The binding threshold of a sum of exponentials

(a) A particle in three dimensions has H = −∇² + V with V = gP and P = e^(−r) − 2e^(−2r) (ħ²/2m = 1). Enclose the coupling g* > 0 above which it has a negative level.
(b) As in (a), with P = e^(−r) − (5/2)e^(−2r).

Bounds are rounded outwards (lower ones down, upper ones up). Gaps and percentages come from the rounded numbers as printed.

(a) A lowest bound state would be nodeless, and so lie among s states. On u = rψ, with u(0) = 0, H acts as −u″ + Vu. Put z = 1 − e^(−r) ∈ (0, 1), so that z′ = 1 − z and P = −1 + 3z − 2z². For real W(r), integrating ‖u′ + Wu‖² by parts gives H = A†A + U, with A = d/dr + W and U = V + W′ − W² (it is enough to treat u that vanish near r = 0). As A†A ≥ 0, H ≥ inf U, and a number lies under U if the difference can be written with no negative term. If U ≥ 0 at some g, nothing binds there or at any smaller g.

At g = 38, W = −1/z + 2/3 + 32z/3 − 31z²/3 has
  W′ = 1/z² − 1/z + 32/3 − 94z/3 + 62z²/3 and W² = 1/z² − 4/(3z) − 188/9 + 314z/9 + 100z² − 1984z³/9 + 961z⁴/9
  zU = 1/3 − 58z/9 + 430z²/9 − 466z³/3 + 1984z⁴/9 − 961z⁵/9 = (1 − z)[(z − 2/5)²[(961/9)(z − 41/310)² + 107/900] + (29/1875 − z/375)] ≥ 0
so g* ≥ 38.

Take u = (1 + 3z)φ with φ = z e^(−3r). Averaging over the normalized φ², ⟨zⁿ⁺¹⟩/⟨zⁿ⟩ = (n + 3)/(n + 9), so ⟨1/z²⟩ = 28, ⟨1/z⟩ = 4, ⟨z⟩ = 1/3, ⟨z²⟩ = 2/15, ⟨z³⟩ = 2/33 and ⟨z⁴⟩ = 1/33. Then
  kinetic = ⟨1/z² + 4/z − 26 − 60z + 225z²⟩ = 28 + 16 − 26 − 20 + 30 = 28
  potential/g = ⟨−1 − 3z + 7z² + 15z³ − 18z⁴⟩ = −1 − 1 + 14/15 + 10/11 − 6/11 = −116/165
so it binds once g > 28/(116/165) = 1155/29, and g* ≤ 1155/29 < 39.83.

So 38.00 ≤ g* ≤ 39.83, a gap of 4.6% of g* itself. Numerically (uncertified) g* ≈ 39.583. On the same scale the lower bound misses it by 4.0%, and the upper by 0.62%.

(b) Put z = 1 − e^(−r) ∈ (0, 1), so that z′ = 1 − z and P = −3/2 + 4z − 5z²/2.

At g = 8, W = −1/z + 5/2 − 3z/2 has
  W′ = 1/z² − 1/z − 3/2 + 3z/2 and W² = 1/z² − 5/z + 37/4 − 15z/2 + 9z²/4
  zU = 4 − 91z/4 + 41z² − 89z³/4 = (1 − z)[(89/4)(z − 75/178)² + 71/1424] ≥ 0
so g* ≥ 8.

At g = 14, W = −1/z + 1 + 5z − 5z² has
  W′ = 1/z² − 1/z + 5 − 15z + 10z² and W² = 1/z² − 2/z − 9 + 20z + 15z² − 50z³ + 25z⁴
  zU = 1 − 7z + 21z² − 40z³ + 50z⁴ − 25z⁵ = (1 − z)[(z − 2/5)²[25(z − 1/10)² + 23/4] + (z − 1/5)²] ≥ 0
so g* ≥ 14.

Take u = (1 + 2z)φ with φ = z e^(−2r). Averaging over the normalized φ², ⟨zⁿ⁺¹⟩/⟨zⁿ⟩ = (n + 3)/(n + 7), so ⟨1/z²⟩ = 15, ⟨1/z⟩ = 3, ⟨z⟩ = 3/7, ⟨z²⟩ = 3/14, ⟨z³⟩ = 5/42 and ⟨z⁴⟩ = 1/14. Then
  kinetic = ⟨1/z² + 2/z − 15 − 16z + 64z²⟩ = 15 + 6 − 15 − 48/7 + 96/7 = 90/7
  potential/g = ⟨−3/2 − 2z + 15z²/2 + 6z³ − 10z⁴⟩ = −3/2 − 6/7 + 45/28 + 5/7 − 5/7 = −3/4
so it binds once g > (90/7)/(3/4) = 120/7, and g* ≤ 120/7 < 17.15.

So 14.00 ≤ g* ≤ 17.15, a gap of 19% of g* itself. Numerically (uncertified) g* ≈ 16.983. On the same scale the lower bounds 8.00 and 14.00 miss it by 53% and 18%, and the upper by 0.98%.